Energy bounds for the spin-½ XXZ chain with Fibonacci bonds

An infinite chain has spins Sₙ of length ½ (ħ = 1). A bond of type A adds SˣₙSˣₙ₊₁ + SʸₙSʸₙ₊₁ + 2 SᶻₙSᶻₙ₊₁ to H, and one of type B adds −(SˣₙSˣₙ₊₁ + SʸₙSʸₙ₊₁) − 2 SᶻₙSᶻₙ₊₁. The letters are those of the infinite word that A → AB, B → A generates. Bound the ground-state energy per site, e.

Bounds are rounded outwards (lower ones down, upper ones up). Gaps come from the printed bounds.

The word begins ABAABABAABAABABAABABAABA. The letter counts transform by [[1, 1], [1, 0]], with leading eigenvalue (1 + √5)/2, so A and B have frequencies (−1 + √5)/2 and (3 − √5)/2. Counting longer words in the substituted ones gives theirs likewise. Share each term equally among the windows of three spins that hold it. H is the sum of the windows' operators, so e is at least the mean of their lowest levels.

bonds | frequency | operator | lowest level
AA | −2 + √5 | 0.5 (Sˣ₁Sˣ₂ + Sʸ₁Sʸ₂) + Sᶻ₁Sᶻ₂ + 0.5 (Sˣ₂Sˣ₃ + Sʸ₂Sʸ₃) + Sᶻ₂Sᶻ₃ | −(1 + √3)/4 ≈ −0.6830
AB | (3 − √5)/2 | 0.5 (Sˣ₁Sˣ₂ + Sʸ₁Sʸ₂) + Sᶻ₁Sᶻ₂ − 0.5 (Sˣ₂Sˣ₃ + Sʸ₂Sʸ₃) − Sᶻ₂Sᶻ₃ | −√6/4 ≈ −0.6124
BA | (3 − √5)/2 | −0.5 (Sˣ₁Sˣ₂ + Sʸ₁Sʸ₂) − Sᶻ₁Sᶻ₂ + 0.5 (Sˣ₂Sˣ₃ + Sʸ₂Sʸ₃) + Sᶻ₂Sᶻ₃ | −√6/4 ≈ −0.6124

So e ≥ −0.6291.

On four spins equal shares give −0.6357. Shares may depend on the word, if they still add up along the chain. These optimized and rounded ones do better:

bonds | frequency | operator | lowest level
AAB | −2 + √5 | 0.25 (Sˣ₁Sˣ₂ + Sʸ₁Sʸ₂) + Sᶻ₁Sᶻ₂ + 0.75 (Sˣ₂Sˣ₃ + Sʸ₂Sʸ₃) + Sᶻ₂Sᶻ₃ − 0.5 (Sˣ₃Sˣ₄ + Sʸ₃Sʸ₄) − Sᶻ₃Sᶻ₄ | −0.90042
ABA | (3 − √5)/2 | 0 | 0
BAA | −2 + √5 | −0.5 (Sˣ₁Sˣ₂ + Sʸ₁Sʸ₂) − Sᶻ₁Sᶻ₂ + 0.75 (Sˣ₂Sˣ₃ + Sʸ₂Sʸ₃) + Sᶻ₂Sᶻ₃ + 0.25 (Sˣ₃Sˣ₄ + Sʸ₃Sʸ₄) + Sᶻ₃Sᶻ₄ | −0.90042
BAB | (7 − 3√5)/2 | −0.5 (Sˣ₁Sˣ₂ + Sʸ₁Sʸ₂) − Sᶻ₁Sᶻ₂ + Sˣ₂Sˣ₃ + Sʸ₂Sʸ₃ + 2 Sᶻ₂Sᶻ₃ − 0.5 (Sˣ₃Sˣ₄ + Sʸ₃Sʸ₄) − Sᶻ₃Sᶻ₄ | −√6/2 ≈ −1.22474

So e ≥ −0.6039.

On five spins equal shares give −0.6077. These optimized and rounded ones do better:

bonds | frequency | operator | lowest level
AABA | −2 + √5 | 0.2 (Sˣ₁Sˣ₂ + Sʸ₁Sʸ₂) + 1.4 Sᶻ₁Sᶻ₂ + 0.6 (Sˣ₂Sˣ₃ + Sʸ₂Sʸ₃) + 0.6 Sᶻ₂Sᶻ₃ − 0.5 (Sˣ₃Sˣ₄ + Sʸ₃Sʸ₄) − Sᶻ₃Sᶻ₄ + 0.2 (Sˣ₄Sˣ₅ + Sʸ₄Sʸ₅) | −0.87424
ABAA | −2 + √5 | 0.2 (Sˣ₁Sˣ₂ + Sʸ₁Sʸ₂) − 0.5 (Sˣ₂Sˣ₃ + Sʸ₂Sʸ₃) − Sᶻ₂Sᶻ₃ + 0.6 (Sˣ₃Sˣ₄ + Sʸ₃Sʸ₄) + 0.6 Sᶻ₃Sᶻ₄ + 0.2 (Sˣ₄Sˣ₅ + Sʸ₄Sʸ₅) + 1.4 Sᶻ₄Sᶻ₅ | −0.87424
ABAB | (7 − 3√5)/2 | 0.2 (Sˣ₁Sˣ₂ + Sʸ₁Sʸ₂) − 0.3 (Sˣ₂Sˣ₃ + Sʸ₂Sʸ₃) − 0.7 Sᶻ₂Sᶻ₃ + 0.3 (Sˣ₃Sˣ₄ + Sʸ₃Sʸ₄) + Sᶻ₃Sᶻ₄ − 0.2 (Sˣ₄Sˣ₅ + Sʸ₄Sʸ₅) − 0.3 Sᶻ₄Sᶻ₅ | −0.59033
BAAB | −2 + √5 | 0 | 0
BABA | (7 − 3√5)/2 | −0.2 (Sˣ₁Sˣ₂ + Sʸ₁Sʸ₂) − 0.3 Sᶻ₁Sᶻ₂ + 0.3 (Sˣ₂Sˣ₃ + Sʸ₂Sʸ₃) + Sᶻ₂Sᶻ₃ − 0.3 (Sˣ₃Sˣ₄ + Sʸ₃Sʸ₄) − 0.7 Sᶻ₃Sᶻ₄ + 0.2 (Sˣ₄Sˣ₅ + Sʸ₄Sʸ₅) | −0.59033

So e ≥ −0.5851.

From above, cut the chain into blocks in symmetrized ground states, so that cut bonds average to zero. For example, open blocks have ground energies −1.000 for A, −0.500 for B, −1.804 for AAB, −2.137 for ABA and −1.637 for BAB. Optimized cuts give e ≤ −0.426 for blocks of up to 2 spins, −0.487 for 4, −0.513 for 6, −0.534 for 8, −0.538 for 10, −0.544 for 12 and −0.551 for 14. With up to six, the main blocks are AABAA (21% of the spins), ABAAB (21%) and AABA (17%). After 15 substitutions A and B become blocks of 1597 and 987 spins that tile the chain with the frequencies of A and B. On them, matrix-product states of bond dimension 16 have energies of at most −920.500 and −568.603, so the mean energy over the mean length gives e ≤ −0.57631.

In the optimized lower bounds below, each window may pass to the next any operator on their common spins, which can beat the shares printed above. A gap is the distance to −0.57631, as a fraction of |e| ≈ 0.57631.

spins | words | equal shares | gap | optimized | gap | time
3 | 3 | −0.6291 | 9.2% | −0.6291 | 9.2% | 0.07 s
4 | 4 | −0.6357 | 10% | −0.601 | 4.3% | 0.2 s
5 | 5 | −0.6077 | 5.4% | −0.5828 | 1.1% | 0.3 s
6 | 6 | −0.606 | 5.2% | −0.5787 | 0.41% | 0.9 s
7 | 7 | −0.598 | 3.8% | −0.57710 | 0.14% | 8 s

Hence −0.57710 ≤ e ≤ −0.57631. The lower bound comes from the optimized windows of seven spins in this table, by a separate certificate that is not printed.